Free energy of the three-level solid-on-solid model on the square-kagome lattice

The infinite square-kagome lattice has sites A to F in each cell (x,y). The bonds are A–B, A–C, A–D, A–F(0,−1), B–C(1,0), B–E, B–F(0,−1), C–D, C–E(−1,0), D–E, D–F, E–F and their translates, where a bare letter means cell 0. Each site has a height h = 0 to 2, with steps gᵢⱼ = |hᵢ − hⱼ|, and eᵢ is 1 at either wall (h = 0 or 2) and 0 between them. The Boltzmann weight has a factor (1/2)^gᵢⱼ for each bond and 2^eᵢ for each site. Z sums these weights on a box of N sites with free boundaries. Bound p = lim (ln Z)/N, which is −βf per site.

Bounds are rounded outwards (lower ones down, upper ones up). Gaps and percentages come from the printed numbers.

Give the states 0, 1, 2 independent probabilities (23/24, 1/28, 1/168) on every site. By Gibbs–Bogoliubov, p is at least any state's entropy plus its mean log weight, here 0.1903 + 0.1834 ln(1/2) + (27/28) ln 2, so p ≥ 0.7315.

Order the sites by y, then x, then letter, and write the weight as a product of one factor W per site, which depends on that site and on a few earlier ones, its shield. Summing over the last site turns its W into a number R(shield), and so on backwards, so each site multiplies Z by between min R and max R. Moving a positive factor from some sites in one W to their translates in another leaves p unchanged, and can make R more even. Each site is numbered 0, and its shield 1, 2, … is the first k of its list, but always includes those before the semicolon, with which it interacts.
A: F(0,−1); B(−1,0), E(−1,0), F(1,−1), F(−1,0), F(2,−1)
B: A, F(0,−1); F(1,−1), B(−1,0), E(−1,0), F(2,−1)
C: A, E(−1,0), B(−1,0); B, F(1,−1), F(−1,0)
D: C, A; B, F(1,−1), F(−1,0), F(2,−1)
E: D, B; F(1,−1), F(−1,0), F(2,−1), F(−2,0)
F: E, D; F(−1,0), F(1,−1), F(−2,0), B
Shield states are listed up to reflecting the heights.

With nothing moved, only the sites that interact with site 0 matter.
A: W = (1/2)^(−e₀ + g₀₁), and R = 2 + 2×1/2 = 3 always.
B: W = (1/2)^(−e₀ + g₀₁ + g₀₂), so R(00) = 2 + 1/4 + 1/8 = 19/8, R(01) = R(10) = 1 + 1/2 + 1/4 = 7/4, R(02) = 2×1/2 + 1/4 = 5/4, R(11) = 2×1/2 + 1 = 2.
C: W = (1/2)^(−e₀ + g₀₁ + g₀₂ + g₀₃), so R(000) = 2 + 1/8 + 1/32 = 69/32, R(001) = R(010) = R(100) = 1 + 1/4 + 1/16 = 21/16, R(011) = R(101) = R(110) = 2×1/2 + 1/8 = 9/8, R(111) = 2×1/4 + 1 = 3/2, and otherwise R = 3/4.
D: W = (1/2)^(−e₀ + g₀₁ + g₀₂), so R(00) = 2 + 1/4 + 1/8 = 19/8, R(01) = R(10) = 1 + 1/2 + 1/4 = 7/4, R(02) = 2×1/2 + 1/4 = 5/4, R(11) = 2×1/2 + 1 = 2.
E: W = (1/2)^(−e₀ + g₀₁ + g₀₂), so R(00) = 2 + 1/4 + 1/8 = 19/8, R(01) = R(10) = 1 + 1/2 + 1/4 = 7/4, R(02) = 2×1/2 + 1/4 = 5/4, R(11) = 2×1/2 + 1 = 2.
F: W = (1/2)^(−e₀ + g₀₁ + g₀₂), so R(00) = 2 + 1/4 + 1/8 = 19/8, R(01) = R(10) = 1 + 1/2 + 1/4 = 7/4, R(02) = 2×1/2 + 1/4 = 5/4, R(11) = 2×1/2 + 1 = 2.
Hence 3 × 5/4 × 3/4 × 5/4 × 5/4 × 5/4 ≤ e^(6p) ≤ 3 × 19/8 × 69/32 × 19/8 × 19/8 × 19/8, and 0.283 ≤ p ≤ 0.888.

At k = 1, move factors from 2 of E to 0 of B; 1,2 of B to 0,1 of A; 2,3 of C to 0,2 of E; 1,2 of D to 0,1 of C and 1,2 of F to 0,1 of E.
A: W = (1/2)^(−e₀ + g₀₁) · (3/4)^g₀₁, so R(0) = 2 + 3/8 + 9/32 = 85/32, R(1) = 2×3/4 + 1 = 5/2.
B: W = (1/2)^(−e₀ + g₀₁ + g₀₂) · (2/3)^e₀ · (4/3)^g₁₂, so R(00) = R(11) = 4/3 + 1/4 + 1/12 = 5/3, R(01) = R(10) = 8/9 + 2/3 + 2/9 = 16/9, R(02) = 2×16/27 + 4/9 = 44/27.
C: W = (1/2)^(−e₀ + g₀₁ + g₀₂ + g₀₃) · (7/8)^g₂₃ · (3/4)^g₀₁, so R(000) = 2.0000 + 0.0938 + 0.0176 ≈ 2.111, R(001) = R(010) = 1.070, R(002) = R(020) = 0.5084, R(011) = 0.9453, R(012) = R(021) = 0.5059, R(022) = 0.5000, R(100) = 1.047, R(101) = R(110) = 0.8477, R(102) = 2×0.14355 + 0.19141 ≈ 0.4785, R(111) = 1.375.
D: W = (1/2)^(−e₀ + g₀₁ + g₀₂) · (4/3)^g₁₂, so R(00) = 2 + 1/4 + 1/8 = 19/8, R(01) = R(10) = 4/3 + 2/3 + 1/3 = 7/3, R(02) = 2×8/9 + 4/9 = 20/9, R(11) = 2×1/2 + 1 = 2.
E: W = (1/2)^(−e₀ + g₀₁ + g₀₂) · (3/2)^e₂ · (8/7)^g₀₂ · (3/4)^g₀₁, so R(00) = 3.000 + 0.321 + 0.138 = 3.459, R(01) = 1.143 + 0.375 + 0.161 = 1.679, R(02) = 0.980 + 0.321 + 0.422 = 1.723, R(10) = 1.125 + 0.857 + 0.367 = 2.349, R(11) = 2×0.4286 + 1 ≈ 1.857.
F: W = (1/2)^(−e₀ + g₀₁ + g₀₂) · (4/3)^g₁₂, so R(00) = 2 + 1/4 + 1/8 = 19/8, R(01) = R(10) = 4/3 + 2/3 + 1/3 = 7/3, R(02) = 2×8/9 + 4/9 = 20/9, R(11) = 2×1/2 + 1 = 2.
Hence, rounding outwards, 5/2 × 44/27 × 0.4785 × 2 × 1.678 × 2 ≤ e^(6p) ≤ 85/32 × 16/9 × 2.112 × 19/8 × 3.460 × 19/8, and 0.428 ≤ p ≤ 0.879.

Next, arbitrary moved factors are optimized for each side separately, the lower one by a local search. The upper bound is then the Markov entropy decomposition, which replaces the entropy per site by that of a site given its shield. Gaps are relative to Δ = p − 0.3284, the gain over uniformly random states, which is 0.415 at the midpoint of the best bounds.
k | shield states | p ≥ | p ≤ | gap/Δ | time
1 | 36 | 0.739 | 0.818 | 19% | 0.3 s
2 | 39 | 0.740 | 0.807 | 16% | 0.3 s
3 | 84 | 0.741 | 0.769 | 6.7% | 0.4 s
4 | 246 | 0.741 | 0.756 | 3.6% | 0.9 s
5 | 732 | 0.7414 | 0.7495 | 2.0% | 4 s
6 | 2,190 | 0.7414 | 0.7463 | 1.2% | 49 s

The table's best lower bound uses factors that break the symmetry as the product state does. The symmetric ones found give only 0.664. The Bethe approximation, 0.7388, lies 0.63% of Δ below the best lower bound. At k = 4, the upper bound is 0.888 with nothing moved, 0.861 with one-site factors, 0.758 with pairs and 0.756 with triples, as with all factors.

The local distribution that attains the k = 6 upper bound has, uncertified, ⟨gᵢⱼ⟩ = 0.157 and ⟨eᵢ⟩ = 0.929, against 0.092 and 0.964 in the product state. With the weight 2^(eᵢ) changed to w^(eᵢ), w = 5/3 gives p ≤ 0.5801 and w = 12/5 gives p ≤ 0.9179. As p is convex in ln w, with slope ⟨eᵢ⟩, chords to p ≥ 0.7414 prove 0.884 ≤ ⟨eᵢ⟩ ≤ 0.969, averaged over sites.